Quantum free energy of two quartic oscillators with a biquadratic coupling at T = 1/3

With ħ and Boltzmann's constant 1, H = (p_x² + p_y²)/2 + V on the whole plane, and V = (1/2)x² + (9/2)y² + x⁴ + y⁴ + (1/2)x²y². Bound F = −T ln Z, where Z = tr e^(−H/T).

Bounds are rounded outwards (lower ones down, upper ones up), and the gaps between them come from the printed numbers, unless stated otherwise.

Take a Gaussian state centred at 0 with covariances [1/4, 0; 0, 3/20] in position and [1, 0; 0, 5/3] in momentum. By Wick, ⟨x⁴⟩ = 3/16, ⟨x²y²⟩ = 3/80, ⟨y⁴⟩ = 27/400, ⟨x²⟩ = 1/4 and ⟨y²⟩ = 3/20, so ⟨H⟩ = 4/3 + 3/16 + 3/160 + 27/400 + 1/8 + 27/40 = 5777/2400. The covariances' product has eigenvalues (n + ½)² = 1/4, 1/4, and those Bose occupations give the entropy S = Σ[(n + 1)ln(n + 1) − n ln n] = 0. Any state has ⟨H⟩ − TS ≥ F (Gibbs–Bogoliubov), so F ≤ 2.4071.

Oscillator states |n,m⟩ of frequencies 2 and 7/2 have ⟨H⟩ = (3/8)n² + (1/14)nm + (6/49)m² + (93/56)n + (313/98)m + 1889/784, whose lowest values are 2.409, 4.445, 5.726, 7.231, 7.833, 9.287. By Peierls's inequality their Boltzmann factors sum to at most Z, so all those with n, m ≤ 17 together give F ≤ 2.4087.

From below, V = (7/6)x² + (29/6)y² − 5/36 + P with P = (x² − 1/3)² + (y² − 1/6)² + (1/2)(xy)² ≥ 0. Dropping P lowers every level, and leaves a harmonic well with floor −5/36 and ω² = 7/3, 29/3. The floor plus Σ T ln(2 sinh(ω/2T)), about −0.1389 + 0.7603 + 1.5545, gives F ≥ 2.1759.

Golden–Thompson, tr e^(A+B) ≤ tr e^A e^B, puts F above its classical value: Z ≤ (T/2π) ∫e^(−V/T). The first factor is 0.053052, and interval arithmetic puts the integral at most 0.50825, so F ≥ 1.2044.

Jensen's inequality for paths about their centroid (Feynman–Hibbs) smears V with variance 1/(12T) = 1/4 into x⁴ + (1/2)x²y² + y⁴ + (17/8)x² + (49/8)y² + 53/32. The same formula then bounds Z from below, with an integral of at least 0.001912, so F ≤ 3.0654.

Another split, picked for its gap in a larger basis, is V = (19/6)x² + (35/6)y² − 20/9 + P with P = (x² − 4/3)² + (y² − 2/3)² + (1/2)(xy)². Now keep P, and let Π project on the harmonic well's states of few quanta. The levels of ΠHΠ bound F from above. Replacing P by the smaller PΠ(ΠPΠ)⁻¹ΠP (Bazley–Fox) bounds it from below, and changes only finitely many harmonic levels, so the rest sum exactly. Gaps are relative to the estimated mean energy above V's minimum, Δ ≈ 2.40.
quanta | states | F ≥ | F ≤ | gap/Δ | time
1 | 3 | 2.386 | 2.438 | 2.2% | <0.01 s
2 | 6 | 2.3954 | 2.4018 | 0.27% | <0.01 s
4 | 15 | 2.39683 | 2.39704 | 0.0088% | <0.01 s
6 | 28 | 2.396849 | 2.396921 | 0.0030% | 0.01 s
8 | 45 | 2.3968606 | 2.3968640 | 0.00014% | 0.02 s
12 | 91 | 2.3968615 | 2.3968618 | 1.3×10⁻⁵% | 0.04 s
With 15 states the first levels lie in [2.3977, 2.3980], [4.35, 4.39], [5.711, 5.722], [6.81, 6.87], [7.72, 7.76], [9.26, 9.28]. With the first split, 45 states would leave an unrounded gap of 0.0064% of Δ.

These are the bounds on F over a range of temperatures, with each simple method's parameters chosen anew.
T | harmonic: F ≥ | classical: F ≥ | 91 states | Gaussian: F ≤ | Peierls: F ≤ | Hibbs: F ≤
2/3 | 2.103 | 1.566 | [2.358, 2.359] | 2.374 | 2.374 | 2.493
1/3 | 2.175 | 1.204 | [2.396, 2.397] | 2.408 | 2.409 | 3.066
1/6 | 2.179 | 0.816 | [2.397, 2.398] | 2.408 | 2.408 | 5.121
1/12 | 2.179 | 0.517 | [2.397, 2.398] | 2.408 | 2.408 | 12.154